How a Zeeman field on N2 polarizes the rest of 1H-1,2,3-triazole

1H-1,2,3-Triazole, C₂H₃N₃, is the planar ring NH–N–N–CH–CH, numbered 1 to 5 in that order. The ring atoms lie on a circle in the yz plane, with z pointing from its centre to N1 and numbers increasing from +z towards +y, and outside bonds are radial. It has N1–N2 = 1.34, N2–N3 = 1.29, N3–C4 = 1.36, C4–C5 = 1.38, C5–N1 = 1.35, N–H = 1.01 and C–H = 1.09 Å. Ĥ is the Coulomb Hamiltonian of 6 π electrons (30 more are frozen) in 5 orbitals: π₁² π₂² π₃² of Hartree–Fock (RHF) in cc-pVDZ, and the 2 virtual π combinations closest to the STO-3G space. Its rounded integrals define a finite-basis problem, not the continuum one. Energies are in Eh, with totals counted from E(RHF) = −240.786 Eh. The Fock levels are π₁ −0.641 (38% on N1), π₂ −0.422 (41% on N3), π₃ −0.357 (36% on C4), π₄ 0.228 (37% on N2) and π₅ 0.318 (45% on C4). Percentages are uncertified weights of orbitals on atoms and, below, of vectors in excitations i → a of the RHF determinant (only the largest are listed).

ψ is the lowest of 50 ¹A′ states (in Cs), with energy E₀. Let O_b be the π spin S_z on atom b, in Löwdin-orthogonalized projections of the valence STO-3G functions. Adding −εO_a to Ĥ, where a is N2, changes ⟨O_b⟩ by εR_b to first order. Bound R_b, first when b is N3. Bounds are rounded outwards. Widths are taken from the printed bounds; other table entries, intermediate steps and diagnostics use unrounded values.

As an exception, the self-response's ratio to the uncoupled one comes from the printed numbers. Its range is rounded outwards.

R_b = 2⟨f|K⁻¹|g⟩, where K = Ĥ − E₀, and f and g are O_aψ and O_bψ, both triplets. An untimed diagonalization, then verified, supplies ψ and the gap in K ⪰ Δ for each symmetry in which f has a part:
symmetry | states | lowest state | Δ | f consists of | ‖f‖ | ‖g‖ | ⟨f, g⟩
³A′ | 45 | 64% π₃ → π₄ | 0.213 | 41% π₃ → π₄ and 36% π₁ → π₄ | 0.3945 | 0.3977 | −0.0994

For any x and y, with residuals r = f − Kx and s = g − Ky, J = ⟨f, y⟩ + ⟨x, s⟩ is off by ⟨r|K⁻¹|s⟩. As ‖2K⁻¹ − 1/Δ‖ ≤ 1/Δ, R_b lies in 2J + (⟨r, s⟩ ± ‖r‖‖s‖)/Δ (Barnsley–Robinson). With x = y = 0 this is (−0.09937 ± 0.3945×0.3977)/0.213 ≈ [−1.21, 0.28]. Taking x = f/ω, with f's mean excitation energy ω = 0.280, and y likewise, gives −0.7409 + (−0.01492 ± 0.1623×0.1422)/0.213 ≈ [−0.92, −0.70]. Later rows make J stationary in larger spaces: the span of O_cψ over all atoms c, or excitations of the determinant. Widths are relative to the uncertified R_b = −0.819.
x and y | dimension | ms | 2J | centre shift | ± | R_b | relative width | R_a
x = y = 0 | 0 | 0.5 | 0 | −0.467 | 0.737 | [−1.21, 0.28] | 182% | [0.00, 1.47]
x ∝ f, y ∝ g | 1 | 0.7 | −0.741 | −0.07 | 0.108 | [−0.92, −0.70] | 27% | [1.11, 1.36]
span of all O_cψ | 4 | 1 | −0.768 | −0.069 | 0.094 | [−0.94, −0.74] | 24% | [1.15, 1.37]
singles | 6 | 0.9 | −0.703 | −0.266 | 0.396 | [−1.37, −0.57] | 98% | [1.04, 1.84]
up to doubles | 24 | 0.8 | −0.719 | −0.245 | 0.302 | [−1.27, −0.66] | 74% | [1.12, 1.71]
up to triples | 42 | 0.8 | −0.81865 | −0.00069 | 0.00087 | [−0.8203, −0.8184] | 0.23% | [1.2341, 1.2380]

The 4 vectors made from the correlated ψ give an interval 3.0 times narrower than the 24 excitations of the determinant.

For all atoms, beside the uncertified sum over uncoupled RHF orbitals:
b | bonds from N2 | ⟨f, g⟩ | uncoupled | x ∝ f, y ∝ g | span of all O_cψ | up to triples | first of all the trial spaces to fix the sign
N2 | 0 | 0.1556 | 0.347 | [1.11, 1.36] | [1.15, 1.37] | [1.2341, 1.2380] | x ∝ f, y ∝ g
N1 | 1 | −0.0368 | −0.071 | [−0.23, −0.09] | [−0.21, −0.09] | [−0.1510, −0.1486] | x ∝ f, y ∝ g
N3 | 1 | −0.0994 | −0.182 | [−0.92, −0.70] | [−0.94, −0.74] | [−0.8203, −0.8184] | x ∝ f, y ∝ g
C4 | 2 | 0.0072 | −0.018 | [0.02, 0.23] | [0.06, 0.24] | [0.1388, 0.1413] | x ∝ f, y ∝ g
C5 | 2 | −0.0267 | −0.076 | [−0.51, −0.26] | [−0.53, −0.32] | [−0.4090, −0.4050] | x ∝ f, y ∝ g

Alternation of the sign with the number of bonds provably fails at C5. The uncoupled estimate has the wrong sign at C4. By the best bounds on R_a, the self-response is 3.55 to 3.57 times the uncoupled one.